Model of an ion on its third red and first blue sidebands with a Kerr term: bounds on ⟨σz⟩

A doublet (σz = ±1, σ₊ = σ₋† = |↑⟩⟨↓|) couples to an untruncated oscillator a. In units of a's quantum,
H = a†a + 1.5σz + 0.02a†²a² + 0.15(a³σ₊ + a†³σ₋) + 0.2(a†σ₊ + aσ₋).
Enclose ⟨σz⟩ in the lowest of the states that H connects to |0,↑⟩ (no quanta).

Bounds are rounded outwards (lower ones down, upper ones up), and pivots are rounded down. Widths come from the printed numbers.

aσ₋ annihilates |0,↑⟩, and a†³σ₋ and a†σ₊ alternately generate |0,↑⟩, |3,↓⟩, |4,↑⟩, |7,↓⟩, |8,↑⟩, …. In this chain d(n) = ⟨n|H|n⟩ and β(n) = ⟨n−1|H|n⟩², counting sites from 0.
|4j,↑⟩: d(2j) = 4j + 1.5 + 0.02(4j)(4j−1) = 0.32j² + 3.92j + 1.5, β(2j) = 0.04(4j).
|4j+3,↓⟩: d(2j+1) = (4j+3) − 1.5 + 0.02(4j+3)(4j+2) = 0.32j² + 4.4j + 1.62, β(2j+1) = 0.0225(4j+3)(4j+2)(4j+1).
Thus d = 1.5, 1.62, 5.74, 6.34, 10.62, 11.7, 16.14, 17.7, … and β = 0, 0.135, 0.16, 4.725, 0.32, 22.275, 0.48, 61.425, ….

The lowest state is a trial state for H + εσz, whose lowest level therefore obeys E(ε) ≤ E(0) + ε⟨σz⟩. So E(0) is needed from above, and E(±ε) from below. The state ψ = (50, −45, 5, −2) has Σψ² = 4554 and Σdψ² = 3750 + 3280.5 + 143.5 + 25.36 = 7199.36, and the links subtract 2(2250√0.135 + 225√0.16 + 10√4.725) ≥ 1876.87, so ⟨H⟩ ≤ (7199.36 − 1876.87)/4554 ≤ 1.1688. Its own value of σz, (2500 − 2025 + 25 − 4)/4554 ≈ 0.109, is no bound.

For ε = 0.05, d(2j) = 0.32j² + 3.92j + 1.55 and d(2j+1) = 0.32j² + 4.4j + 1.57. For any weight q > 0, a link can lower the energy by at most qψ(n)² + (β/q)ψ(n−1)², by a completed square. So H ≥ diag R, with R(n) = d(n) − q(n) − β(n+1)/q(n+1) and q(0) = 0. The weights q(2j) = 0.02(4j) and q(2j+1) = 0.02(4j+3)(4j+2) give
R(2j) = 0.32j² + 3.92j + 1.55 − 0.02(4j) − 1.125(4j+1) = 0.32j² − 0.66j + 0.425,
R(2j+1) = 0.32j² + 4.4j + 1.57 − 0.02(4j+3)(4j+2) − 2 = 4j − 0.55.
Beyond site 5, R(n) ≥ R(6) = 1.325 ≥ x = 1.1706, so there the pivots of H − x, eliminated inwards by p(n) = d(n) − x − β(n+1)/p(n+1), are at least q(n). From q(6) = 0.24, rounding down:
p(5): 10.4794 − 0.48/0.24 → 8.4794
p(4): 9.4994 − 22.275/8.4794 → 6.8724
p(3): 5.1194 − 0.32/6.8724 → 5.0728
p(2): 4.6194 − 4.725/5.0728 → 3.6879
p(1): 0.3994 − 0.16/3.6879 → 0.356
p(0): 0.3794 − 0.135/0.356 → 0.0001
All are positive, so E(0.05) ≥ 1.1706.

For ε = −0.05, d(2j) = 0.32j² + 3.92j + 1.45 and d(2j+1) = 0.32j² + 4.4j + 1.67. The same q gives R(2j) = 0.32j² − 0.66j + 0.325 and R(2j+1) = 4j − 0.45. Beyond site 5, R(n) ≥ R(6) = 1.225 ≥ x = 1.16, and from q(6) = 0.24:
p(5): 10.59 − 0.48/0.24 → 8.59
p(4): 9.41 − 22.275/8.59 → 6.8168
p(3): 5.23 − 0.32/6.8168 → 5.183
p(2): 4.53 − 4.725/5.183 → 3.6183
p(1): 0.51 − 0.16/3.6183 → 0.4657
p(0): 0.29 − 0.135/0.4657 → 0.0001
So E(−0.05) ≥ 1.16.

Hence ⟨σz⟩ ≥ (1.1706 − 1.1688)/0.05 = 0.036 and ⟨σz⟩ ≤ (1.1688 − 1.16)/0.05 = 0.176. With more digits in the energies:
last site kept | ε | lower | upper | width/range of σz
2 | ±0.1 | −10.8 | 12.6 | 12
2 | ±0.01 | −116 | 118 | 117
2 | ±0.001 | −1163 | 1164 | 1164
5 | ±0.1 | −0.03 | 0.24 | 0.14
5 | ±0.01 | 0.093 | 0.121 | 0.014
5 | ±0.001 | 0.1024 | 0.1112 | 0.0044
8 | ±0.1 | −0.03 | 0.24 | 0.14
8 | ±0.01 | 0.093 | 0.121 | 0.014
8 | ±0.001 | 0.1055 | 0.1082 | 0.0014

The curvature −E″(0) ≈ 2.6 adds about 2.6|ε| to the width at small ε, while errors in the energies are divided by |ε|. From the row with last site 8 and ε = ±0.001, 0.1055 ≤ ⟨σz⟩ ≤ 0.1082.